A stack of five layers of electrons and holes

Fermions with the Coulomb interaction fill parallel planes, each with density 1/(πr_s²) and a neutralizing background in that plane, with no tunnelling. In Hartree units, we bound the ground-state energy per particle, ε, for d = 1.5, 4 and 8.

Layer | Height z | Charge | r_s | Flavours | Principal masses
1 | 0 | −1 | 5 | 4 | 5
2 | d | 1 | 6 | 2 | 1, 9
3 | 3d | 1 | 5 | 6 | 0.5
4 | 4d | 1 | 3 | 2 | 0.5
5 | 6d | 1 | 4 | 2 | 1

Bounds on ε are rounded outwards (lower ones down, upper ones up). Gaps and the trial's gain come from the printed numbers.

A layer with ν flavours has kinetic energy at least t = 1/(ν m r_s²), and its Fermi sea has the exchange energy −8/(3π√ν r_s), with m the masses' geometric mean and exchange reduced by the ellipse. From above, each layer is independently a sea, a polarized sea or a crystal (a polarized determinant of Gaussians on a triangular lattice). Let x be its share of the particles.

Layer | Share x | t | Exchange | Best state | Kinetic | Potential
1 | 144/1013 | 0.00200 | −0.0849 | crystal | 0.0189 | −0.2026
2 | 100/1013 | 0.00463 | −0.0930 | crystal | 0.0267 | −0.1624
3 | 144/1013 | 0.01333 | −0.0693 | polarized | 0.0800 | −0.1698
4 | 400/1013 | 0.11111 | −0.200 | sea | 0.1111 | −0.2001
5 | 225/1013 | 0.03125 | −0.150 | crystal | 0.0787 | −0.2292
So Σxt = 0.0535 and ε ≤ −0.120.

From below (Onsager, Lieb–Narnhofer), smear each charge of layer i, and its background, over a ball of radius Rᵢ, and let zᵢⱼ be the layers' distances. By Newton's theorem that can only lower repulsion, and leaves attraction alone if Rᵢ + Rⱼ ≤ zᵢⱼ. The smeared energy is positive, once the self-energies 3x/(5R) are added. A sheet's potential is −2πn|z|, so unsmearing the backgrounds costs xᵢ⟨|zᵢⱼ + h − h′| − zᵢⱼ⟩/r_s,j² for each ordered pair of layers, h and h′ being heights in their balls. Within a layer that's 18xR/(35r_s²). For hollow shells 3/5 and 18/35 become 1/2 and 2/3.

d = 1.5 | 1 | 2 | 3 | 4 | 5
R | 0.82 | 0.68 | 3.01 | 2.73 | 3.41
R/r_s | 0.16 | 0.11 | 0.60 | 0.91 | 0.85
self-energy | 0.1040 | 0.0871 | 0.0283 | 0.0868 | 0.0391
own background | 0.0024 | 0.0010 | 0.0088 | 0.0616 | 0.0243
Opposite charges about touch for 1–2 (0.82 + 0.68 ≤ 1.5). The overlap 3–4 (3.01 + 2.73 > 1.5) costs 0.0134, 4–5 (2.73 + 3.41 > 3) costs 0.0044 and 3–5 (3.01 + 3.41 > 4.5) costs 0.0001. The remaining overlap 2–3 costs less than 0.0001. So ε ≥ 0.0535 − 0.3453 − 0.0981 − 0.0180, which certifies −0.408.

d = 4 | 1 | 2 | 3 | 4 | 5
R | 2.14 | 1.86 | 4.21 | 3.13 | 4.32
R/r_s | 0.43 | 0.31 | 0.84 | 1.0 | 1.1
self-energy | 0.0399 | 0.0318 | 0.0203 | 0.0757 | 0.0308
own background | 0.0063 | 0.0026 | 0.0123 | 0.0706 | 0.0308
Opposite charges about touch for 1–2 (2.14 + 1.86 ≤ 4). The overlap 3–4 (4.21 + 3.13 > 4) costs 0.0020. So ε ≥ 0.0535 − 0.1985 − 0.1226 − 0.0020, which certifies −0.270.

d = 8 | 1 | 2 | 3 | 4 | 5
R | 4 | 4 | 5.4 | 3.2 | 4.3
R/r_s | 0.80 | 0.67 | 1.1 | 1.1 | 1.1
self-energy | 0.0213 | 0.0148 | 0.0158 | 0.0740 | 0.0310
own background | 0.0117 | 0.0056 | 0.0158 | 0.0722 | 0.0307
Opposite charges about touch for 1–2 (4 + 4 ≤ 8). The overlap 3–4 costs less than 0.0001. So ε ≥ 0.0535 − 0.1569 − 0.1360 − 0.0001, which certifies −0.240.

ε ≥ | d = 1.5 | d = 4 | d = 8
equal shells | −0.650 (R = 0.75) | −0.293 (R = 2) | −0.257 (R = 3.2)
unequal shells | −0.389 | −0.270 | −0.249
unequal balls | −0.408 | −0.270 | −0.240
best gap/0.174, the trial's gain over Σxt | 155% | 86% | 69%